The quadrupole polarizability of a Coulomb well with a repulsive 1/r² core, in two dimensions

One particle moves in the 2D continuum with H = −½∇² + V and V = 1/(2r²) − 3/(2r). The positive function ψ = r exp(−r) solves Hψ = Eψ with E = −1/2, and so is the ground state. For W = r² cos 2φ, bound α = 2⟨Wψ|(H − E)⁻¹|Wψ⟩/⟨ψ|ψ⟩ from both sides, using only averages in ψ. Bounds are rounded outwards. Widths are taken from the printed bounds; other table entries, intermediate steps and diagnostics use unrounded values.

As an exception, percentages come from the printed numbers.

The density ψ² has ⟨r²⟩ = 5, ⟨r³⟩ = 15, ⟨r⁴⟩ = 105/2, ⟨r⁵⟩ = 210 and ⟨r⁶⟩ = 945. With u = rψ′/ψ, ⟨u²r²⟩ = 55/2, ⟨u²r³⟩ = 120 and ⟨u²r⁴⟩ = 1155/2, and by parts ⟨2urᵏ⟩ = −(k + 2)⟨rᵏ⟩. The angular factor Y = cos 2φ has mean square 1/2, and −r²∇²Y = 4Y.

For a trial response Fψ, the energy above E is ½⟨|∇F|²⟩, so Hylleraas's principle reads α ≥ ⟨4FW − |∇F|²⟩. With F = f(r)Y this is (1/2)⟨4fr² − f′² − 4f²/r²⟩. The best multiple of r² gives Kirkwood's α ≥ (1/2)×105²/40 = 2205/16 ≈ 137.8. Adding r³ gives the matrix [40, 150; 150, 1365/2] and source v = (105, 420), so f = 231r²/128 + 7r³/32 and α ≥ (1/2)×(36015/128) = 36015/256 ≈ 140.68.

From above, take any flow J that carries the induced charge, −∇·(ψ²J) = 2ψ²W. Then ⟨4FW − |∇F|²⟩ = ⟨|J|² − |J − ∇F|²⟩, so α ≤ ⟨|J|²⟩ (Thomson's principle), with no need for a gap. For J = aY r̂ + br∇Y, any a(r) fixes 4b = 2r³ + ra′ + (1 + 2u)a, and α ≤ (1/2)⟨a² + 4b²⟩. A purely angular flow gives α ≤ (1/2)⟨r⁶⟩ = 945/2 = 472.5. For a = cr, the bound is (1/8)[3780 − 2×420c + Bc²], with B = 4×(55/2) − 8×5 = 70. At c = 6 it is α ≤ 315/2 = 157.5. Two terms have B = [70, 255; 255, 2205/2] and the source 4v, so a = 77r/27 + 70r²/81 and α ≤ 3815/27 ≈ 141.30.

With n terms on each side (powers 2, 3, 1, 4, … in f, and one lower in a):
n | ms | α ≥ | α ≤ | width/α
1 | 0.8 | 137 | 158 | 15%
2 | 1 | 140.68 | 141.30 | 0.44%
3 | 2 | 141.1006 | 141.1034 | 0.0020%
4 | 4 | 141.1018 | 141.1030 | 0.00085%
6 | 11 | 141.10252 | 141.10281 | 0.00021%
8 | 18 | 141.102660 | 141.102760 | 7.1×10⁻⁵%
12 | 41 | 141.102718 | 141.102740 | 1.6×10⁻⁵%

Before rounding, the width is exactly ⟨|J − ∇F|²⟩. The flow accounts for 80% of it at n = 1 and 32% at n = 2. Kirkwood's value, 2205/16, is 2.3% too low. Read backwards with the last row, Unsöld's α ≤ 2⟨W²⟩/Δ limits the gap Δ from E to this channel's spectrum to at most 0.3721. The continuum is 1/2 above E, so the channel holds a bound state.